The quadrupole polarizability of a harmonic well with a Lorentzian bump, in three dimensions

One particle moves in the 3D continuum with H = −½∇² + V and V = r²/2 + 11/(r² + 4). The positive function ψ = (1 + r²/4) exp(−r²/2) solves Hψ = Eψ with E = 7/2, and so is the ground state. For W = r² P₂(cos θ), bound α = 2⟨Wψ|(H − E)⁻¹|Wψ⟩/⟨ψ|ψ⟩ from both sides, using only averages in ψ. Bounds are rounded outwards. Widths are taken from the printed bounds; other table entries, intermediate steps and diagnostics use unrounded values.

As an exception, percentages come from the printed numbers.

The density ψ² has ⟨r²⟩ = 537/254, ⟨r⁴⟩ = 3585/508 and ⟨r⁶⟩ = 32235/1016. With u = rψ′/ψ, ⟨u²r²⟩ = 19635/1016, ⟨u²r⁴⟩ = 233415/2032 and ⟨u²r⁶⟩ = 3274425/4064, and by parts ⟨2urᵏ⟩ = −(k + 3)⟨rᵏ⟩. The angular factor Y = P₂(cos θ) has mean square 1/5, and −r²∇²Y = 6Y.

For a trial response Fψ, the energy above E is ½⟨|∇F|²⟩, so Hylleraas's principle reads α ≥ ⟨4FW − |∇F|²⟩. With F = f(r)Y this is (1/5)⟨4fr² − f′² − 6f²/r²⟩. The best multiple of r² gives Kirkwood's α ≥ (1/5)×(3585/254)²/(2685/127) = 171363/90932 ≈ 1.884. Adding r⁴ gives the matrix [2685/127, 25095/254; 25095/254, 354585/508] and source v = (3585/254, 32235/508), so f = 73373r²/102318 − 542r⁴/51159 and α ≥ (1/5)×9.44911 ≈ 1.8898.

From above, take any flow J that carries the induced charge, −∇·(ψ²J) = 2ψ²W. Then ⟨4FW − |∇F|²⟩ = ⟨|J|² − |J − ∇F|²⟩, so α ≤ ⟨|J|²⟩ (Thomson's principle), with no need for a gap. For J = aY r̂ + br∇Y, any a(r) fixes 6b = 2r³ + ra′ + (2 + 2u)a, and α ≤ (1/5)⟨a² + 6b²⟩. A purely angular flow gives α ≤ (2/15)⟨r⁶⟩ = 2149/508 ≈ 4.231. For a = cr, the bound is (1/30)[32235/254 − 2×(7170/127)c + Bc²], with B = 4×(19635/1016) − 15×(537/254) = 5790/127. At c = 239/193 it is α ≤ 186273/98044 ≈ 1.900. Two terms have B = [5790/127, 26985/127; 26985/127, 171570/127] and the source 4v, so a = 76253r/56127 − 1448r³/56127 and α ≤ 1.8919.

With n terms on each side (powers 2, 4, 6, 8, … in f, and one lower in a):
n | ms | α ≥ | α ≤ | width/α
1 | 2 | 1.884 | 1.900 | 0.85%
2 | 5 | 1.8898 | 1.8919 | 0.11%
3 | 11 | 1.89031 | 1.89070 | 0.021%
4 | 17 | 1.890379 | 1.890464 | 0.0045%
6 | 45 | 1.8903928 | 1.8903987 | 0.00031%
8 | 84 | 1.89039344 | 1.89039400 | 3.0×10⁻⁵%
12 | 230 | 1.890393491 | 1.890393501 | 5.3×10⁻⁷%

Before rounding, the width is exactly ⟨|J − ∇F|²⟩. The flow accounts for 60% of it at n = 1 and 72% at n = 2. Kirkwood's value, 171363/90932, is 0.31% too low. Read backwards with the last row, Unsöld's α ≤ 2⟨W²⟩/Δ limits the gap Δ from E to this channel's spectrum to at most 1.494.